Binary alloy on the A15 lattice, with V₁, V₂, V₃, V₇, ε_A and ε_B

The infinite A15 lattice has sites (0,0,0), (2,2,2) of type A and (0,2,−1), (2,−1,0), (2,1,0), (0,2,1), (−1,0,2), (1,0,2) of type B, repeated with periods (4,0,0), (0,4,0) and (0,0,4), with metric R² = x² + y² + z². Each site has an occupation n = 0 or 1, and H = Σ V nᵢnⱼ, counting each pair once, with couplings labelled by symmetry class. A solute atom also costs ε_A on type A and ε_B on type B. A solute atom has n = 1, and a host atom n = 0.

class | R² | example | pairs per site
1 | 4 | (2,−1,0) to (2,1,0), B–B | 3/4
2 | 5 | (0,0,0) to (2,1,0), A–B | 3
3 | 6 | (2,1,0) to (0,2,1), B–B | 3
7 | 16 | (−2,1,0) to (2,1,0), B–B, no site at its midpoint | 3/2

Bound the least energy per site E₀ at each concentration θ from 0 to 1, for (V₁, V₂, V₃, V₇, ε_A, ε_B) = (6, 1, 3, 1, 0, 6), (8, 7, 2, 5, 8, 0) and (−20, 7, 6, 2, 2, 0).

With spatial averages θ = ⟨n⟩ and P = ⟨nᵢnⱼ⟩, the energy per site is E = (3/4)V₁P₁ + 3V₂P₂ + 3V₃P₃ + (3/2)V₇P₇ + (1/4)ε_A θ_A + (3/4)ε_B θ_B. An inequality that holds in every state of a small cluster can be averaged over all the cluster's symmetry images. That makes it a linear constraint on these moments in any configuration, periodic or not. Below, a, b, c, … are the values on a cluster's sites, in order, and brackets give the classes of their pairs. Coexisting domains of two structures attain the chord between their points (θ, E). Kanamori's method proves a chord to be E₀ by writing E minus the chord as a sum of nonnegative terms. Overall θ = (θ_A + 3θ_B)/4.

For (6, 1, 3, 1, 0, 6), E = (9/2)θ_B + (9/2)P₁ + 3P₂ + 9P₃ + (3/2)P₇. A search of periodic cells suggests these structures, with moments (θ_A, θ_B, P₁, P₂, P₃, P₇):
I: the pure host; (0, 0, 0, 0, 0, 0); θ = 0, E = 0
II: solute atoms on type A and host atoms on type B; (1, 0, 0, 0, 0, 0); θ = 1/4, E = 0
III: solute atoms only at (1,0,−2), (2,2,−2), (−2,−1,0), (0,0,0), (4,0,0), (0,4,0), (2,5,0), (0,2,1), (2,−2,2), (3,0,2), (−2,2,2), (2,2,2), (0,−2,3), (0,0,4), with periods (4,4,4), (4,−4,4), (−4,4,4) (32-site cell, space group I-43d); (1, 1/4, 0, 1/4, 0, 0); θ = 7/16, E = 15/8
IV: host atoms only at (−1,0,−2), (3,0,−2), (0,−2,−1), (−2,−1,0), (2,1,0), (−2,3,0), (2,5,0), (0,2,1), (1,0,2), (5,0,2), (0,−2,3), (0,2,5), with periods (4,4,4), (4,−4,4), (−4,4,4) (32-site cell, space group Ia-3d); (1, 1/2, 0, 1/2, 1/4, 0); θ = 5/8, E = 6
V: host atoms only at (1,0,−2), (−2,−1,0), (2,5,0), (0,2,1), (3,0,2), (0,−2,3), with periods (4,4,4), (4,−4,4), (−4,4,4) (32-site cell, space group I-43d); (1, 3/4, 1/2, 3/4, 1/2, 1/2); θ = 13/16, E = 105/8
VI: the pure solute; (1, 1, 1, 1, 1, 1); θ = 1, E = 45/2

Chord I–II is exact, as E = (9/2)θ_B + (9/2)P₁ + 3P₂ + 9P₃ + (3/2)P₇ ≥ 0.
On the triangle a (0,0,0), b (−2,1,0), c (2,1,0) [types ABB; ab, ac in class 2; bc in 7], the integer N = a+b+c has ⟨N⟩ = θ_A + 2θ_B and ⟨N²⟩ = θ_A + 2θ_B + 4P₂ + 2P₇, so (N−1)(N−2) ≥ 0 gives L₁ = 1 − θ_A − 2θ_B + 2P₂ + P₇ ≥ 0.
Chord II–III is exact, as E − (10θ − 5/2) = (3/2)L₁ + (1 − θ_A) + (9/2)P₁ + 9P₃ ≥ 0.
On the tetrahedron a (2,−1,0), b (2,1,0), c (1,0,2), d (3,0,2) [types BBBB; ab, cd in 1; ac, ad, bc, bd in 3], N = a+b+c+d has ⟨N⟩ = 4θ_B and ⟨N²⟩ = 4θ_B + 4P₁ + 8P₃, so (N−1)(N−2) ≥ 0 gives L₂ = 1 − 4θ_B + 2P₁ + 4P₃ ≥ 0.
Chord III–IV is exact, as E − (22θ − 31/4) = (3/2)L₁ + (9/4)L₂ + 4(1 − θ_A) ≥ 0.
On (0,0,0), (2,1,0) [types AB; in class 2], L₃ = ⟨(1−a)(1−b)⟩ = 1 − θ_A − θ_B + P₂ ≥ 0.
On (−2,1,0), (2,1,0) [types BB; in class 7], L₄ = ⟨(1−a)(1−b)⟩ = 1 − 2θ_B + P₇ ≥ 0.
On the sites of L₂, N = a+b+c+d has ⟨N⟩ = 4θ_B and ⟨N²⟩ = 4θ_B + 4P₁ + 8P₃, so (N−2)(N−3) ≥ 0 gives L₅ = 3 − 8θ_B + 2P₁ + 4P₃ ≥ 0.
Chord IV–V is exact, as E − (38θ − 71/4) = 3L₃ + (3/2)L₄ + (9/4)L₅ + (13/2)(1 − θ_A) ≥ 0.
On (2,1,0), (0,2,1) [types BB; in class 3], L₆ = ⟨(1−a)(1−b)⟩ = 1 − 2θ_B + P₃ ≥ 0.
On (2,−1,0), (2,1,0) [types BB; in class 1], L₇ = ⟨(1−a)(1−b)⟩ = 1 − 2θ_B + P₁ ≥ 0.
Chord V–VI is exact, as E − (50θ − 55/2) = 3L₃ + (3/2)L₄ + 9L₆ + (9/2)L₇ + (19/2)(1 − θ_A) ≥ 0.

The formation energies E − (45/2)θ are −45/8 (II), −255/32 (III), −129/16 (IV) and −165/32 (V). A linear program at fixed θ also bounds E₀, starting from the range that the one-site moments leave each term alone (Fréchet's inequalities). The table gives its bound at the θ of II, III, IV and V as larger clusters are admitted, and the worst gap there, relative to the 123/32 by which IV beats a random arrangement with the same θ, which has E = 315/32.

θ | 1/4 | 7/16 | 5/8 | 13/16 | gap
each term alone (Fréchet) | 0 | 27/16 | 15/4 | 105/8 | 59%
plus L on ≤ 3 sites | 0 | 15/8 | 15/4 | 105/8 | 59%
plus L on ≤ 4 sites | 0 | 15/8 | 6 | 105/8 | 0

For (8, 7, 2, 5, 8, 0), E = 2θ_A + 6P₁ + 21P₂ + 6P₃ + (15/2)P₇. The candidates are:
I: θ = 0, E = 0
VII: solute atoms only at (−1,0,−2), (2,−1,0), (0,2,1), (5,0,2), (0,−2,3), (2,1,4), with periods (4,4,4), (4,−4,4), (−4,4,4) (32-site cell, space group I-43d); (0, 1/4, 0, 0, 0, 0); θ = 3/16, E = 0
VIII: solute atoms only at (−1,0,−2), (3,0,−2), (0,−2,−1), (−2,−1,0), (2,1,0), (−2,3,0), (2,5,0), (0,2,1), (1,0,2), (5,0,2), (0,−2,3), (0,2,5), with periods (4,4,4), (4,−4,4), (−4,4,4) (32-site cell, space group Ia-3d); (0, 1/2, 0, 0, 1/4, 0); θ = 3/8, E = 3/2
IX: host atoms only at (1,0,−2), (2,2,−2), (−2,−1,0), (0,0,0), (4,0,0), (0,4,0), (2,5,0), (0,2,1), (2,−2,2), (3,0,2), (−2,2,2), (2,2,2), (0,−2,3), (0,0,4), with periods (4,4,4), (4,−4,4), (−4,4,4) (32-site cell, space group I-43d); (0, 3/4, 1/2, 0, 1/2, 1/2); θ = 9/16, E = 39/4
X: host atoms on type A and solute atoms on type B; (0, 1, 1, 0, 1, 1); θ = 3/4, E = 39/2
VI: θ = 1, E = 85/2

Chord I–VII is exact, as E = 2θ_A + 6P₁ + 21P₂ + 6P₃ + (15/2)P₇ ≥ 0.
Chord VII–VIII is exact, as E − (8θ − 3/2) = (3/2)L₂ + 3P₁ + 21P₂ + (15/2)P₇ ≥ 0.
On (2,−1,0), (0,0,0), (2,1,0) [types BAB; ac in 1; ab, bc in 2], (a+b+c−1)(a+b+c−2) ≥ 0 gives L₈ = 1 − θ_A − 2θ_B + P₁ + 2P₂ ≥ 0.
Chord VIII–IX is exact, as E − (44θ − 15) = (15/2)L₁ + (3/2)L₅ + (3/2)L₇ + (3/2)L₈ + 3P₂ ≥ 0.
On the tetrahedron a (0,0,0), b (−2,1,0), c (2,1,0), d (0,2,1) [types ABBB; ab, ac, ad in 2; bd, cd in 3; bc in 7], N = a+b+c+d has ⟨N⟩ = θ_A + 3θ_B and ⟨N²⟩ = θ_A + 3θ_B + 6P₂ + 4P₃ + 2P₇, so (N−2)(N−3) ≥ 0 gives L₉ = 3 − 2θ_A − 6θ_B + 3P₂ + 2P₃ + P₇ ≥ 0.
Chord IX–X is exact, as E − (52θ − 39/2) = (13/2)L₁ + 4L₆ + (7/2)L₇ + (5/2)L₈ + L₉ ≥ 0.
Chord X–VI is exact, as E − (92θ − 99/2) = 21L₃ + (15/2)L₄ + 6L₆ + 6L₇ + 9(1 − θ_B) ≥ 0.
The formation energies E − (85/2)θ are −255/32 (VII), −231/16 (VIII), −453/32 (IX) and −99/8 (X).

For (−20, 7, 6, 2, 2, 0), E = (1/2)θ_A − 15P₁ + 21P₂ + 18P₃ + 3P₇. The candidates are:
I: θ = 0, E = 0
XI: solute atoms only where y + z ≡ 2 mod 8 (16-site cell, space group P4₂/mcm); (0, 1/6, 1/6, 0, 0, 0); θ = 1/8, E = −5/2
XII: solute atoms only where y ≡ 1 mod 2 (8-site cell, space group P4₂/mmc); (0, 1/3, 1/3, 0, 0, 1/3); θ = 1/4, E = −4
XIII: solute atoms only at (2,−1,0), (2,1,0), (2,3,0), (1,0,2), (3,0,2), (2,1,4), with periods (4,0,0), (0,4,4), (0,4,−4) (16-site cell, space group Cmmm); (0, 1/2, 1/2, 0, 1/6, 1/3); θ = 3/8, E = −7/2
XIV: solute atoms only where y + z ≡ 1 mod 2 (8-site cell, space group P4₂/mmc); (0, 2/3, 2/3, 0, 1/3, 2/3); θ = 1/2, E = −2
XV: host atoms only where y + z ≡ 0, 2, 4 mod 8 (16-site cell, space group P4₂/mcm); (0, 5/6, 5/6, 0, 2/3, 2/3); θ = 5/8, E = 3/2
X: θ = 3/4, E = 6
VI: θ = 1, E = 55/2

On the sites of L₇, L₁₀ = ⟨a(1−b)⟩ = θ_B − P₁ ≥ 0.
Chord I–XI is exact, as E + 20θ = 15L₁₀ + (11/2)θ_A + 21P₂ + 18P₃ + 3P₇ ≥ 0.
On a (1,0,−2), b (2,−1,0), c (−2,1,0), d (2,1,0), e (0,−2,1), f (0,2,1), g (−1,0,2), k (1,0,2) [types BBBBBBBB], add these lines, whose means follow the arrows:
  4b − (a + c + e + f) → 0
  −gk − 5bd → −6P₁
  5df + ab + be + bk + cf + cg + ek + fk → 12P₃
  ak + cd + ef → 3P₇
  ac + ae + af + ce − 4bf → 0, in a further class 6, with R² = 14
Over 2⁸ states the least sum is −1, so L₁₁ = 1 − 6P₁ + 12P₃ + 3P₇ ≥ 0.
Chord XI–XII is exact, as E − (−12θ − 1) = 9L₁₀ + L₁₁ + (7/2)θ_A + 21P₂ + 6P₃ ≥ 0.
On (2,1,0), (0,2,1), (1,0,2) [types BBB; all pairs in class 3], (a+b+c−1)(a+b+c−2) ≥ 0 gives L₁₂ = 1 − 3θ_B + 3P₃ ≥ 0.
On a (1,0,−2), b (2,−1,0), c (0,0,0), d (−2,1,0), e (2,1,0), f (0,−2,1), g (0,2,1), k (−1,0,2), l (1,0,2) [types BBABBBBBB], add:
  −2c → −2θ_A
  2b − 2(a + d + f + g) → −6θ_B
  −2kl − 4be → −6P₁
  ac + cd + ce + cf + cg + cl → 6P₂
  3eg + 2(bf + dk) + ae + dg + el + fl + gl → 12P₃
  al + de + fg → 3P₇
  ad + af + ag + df − (dl + ef) − 2bg → 0, in class 6
Over 2⁹ states the least sum is −3, so L₁₃ = 3 − 2θ_A − 6θ_B − 6P₁ + 6P₂ + 12P₃ + 3P₇ ≥ 0.
Chord XII–XIII is exact, as E − (4θ − 5) = 9L₁₀ + 2L₁₂ + L₁₃ + (3/2)θ_A + 15P₂ ≥ 0.
On the sites of L₁₃, add:
  −3c → −3θ_A
  −3(a + d + f + g) → −12θ_B
  −3(be + kl) → −6P₁
  ac + cd + ce + cf + cg + cl → 6P₂
  3(bf + dk) + ae + dg + eg + el + fl + gl → 12P₃
  al + de + fg → 3P₇
  ad + af + ag + df − 2(dl + ef) → 0, in class 6
Over 2⁹ states the least sum is −6, so L₁₄ = 2 − θ_A − 4θ_B − 2P₁ + 2P₂ + 4P₃ + P₇ ≥ 0.
Chord XIII–XIV is exact, as E − (12θ − 8) = 9L₁₀ + 2L₁₂ + 3L₁₄ + (1/2)θ_A + 15P₂ ≥ 0.
On (0,0,0), (2,1,0), (0,2,1) [types ABB; ab, ac in 2; bc in 3], (a+b+c−1)(a+b+c−2) ≥ 0 gives L₁₅ = 1 − θ_A − 2θ_B + 2P₂ + P₃ ≥ 0.
On the sites of L₁₃, add:
  −4c → −4θ_A
  −2l − 4(a + d + f + g) → −18θ_B
  −2kl − 4be → −6P₁
  ac + cd + ce + cf + cg + cl → 6P₂
  4bf + 2dk + ae + dg + eg + el + fl + gl → 12P₃
  al + de + fg → 3P₇
  ad + af + ag + df − dl − 3ef → 0, in class 6
Over 2⁹ states the least sum is −10, so L₁₆ = 10 − 4θ_A − 18θ_B − 6P₁ + 6P₂ + 12P₃ + 3P₇ ≥ 0.
Chord XIV–XV is exact, as E − (28θ − 16) = 9L₁₀ + 6L₁₅ + L₁₆ + (7/2)θ_A + 3P₂ ≥ 0.
Chord XV–X is exact, as E − (36θ − 21) = 3L₁ + (25/2)L₆ + 15L₁₀ + (11/2)L₁₅ + 4P₂ ≥ 0.
Chord X–VI is exact, as E − (86θ − 117/2) = 21L₃ + 3L₄ + 18L₆ + (3/2)(1 − θ_B) + 15(1 − P₁) ≥ 0.
The formation energies E − (55/2)θ are −95/16 (XI), −87/8 (XII), −221/16 (XIII), −63/4 (XIV), −251/16 (XV) and −117/8 (X).

The searches whose results were kept took 2 s.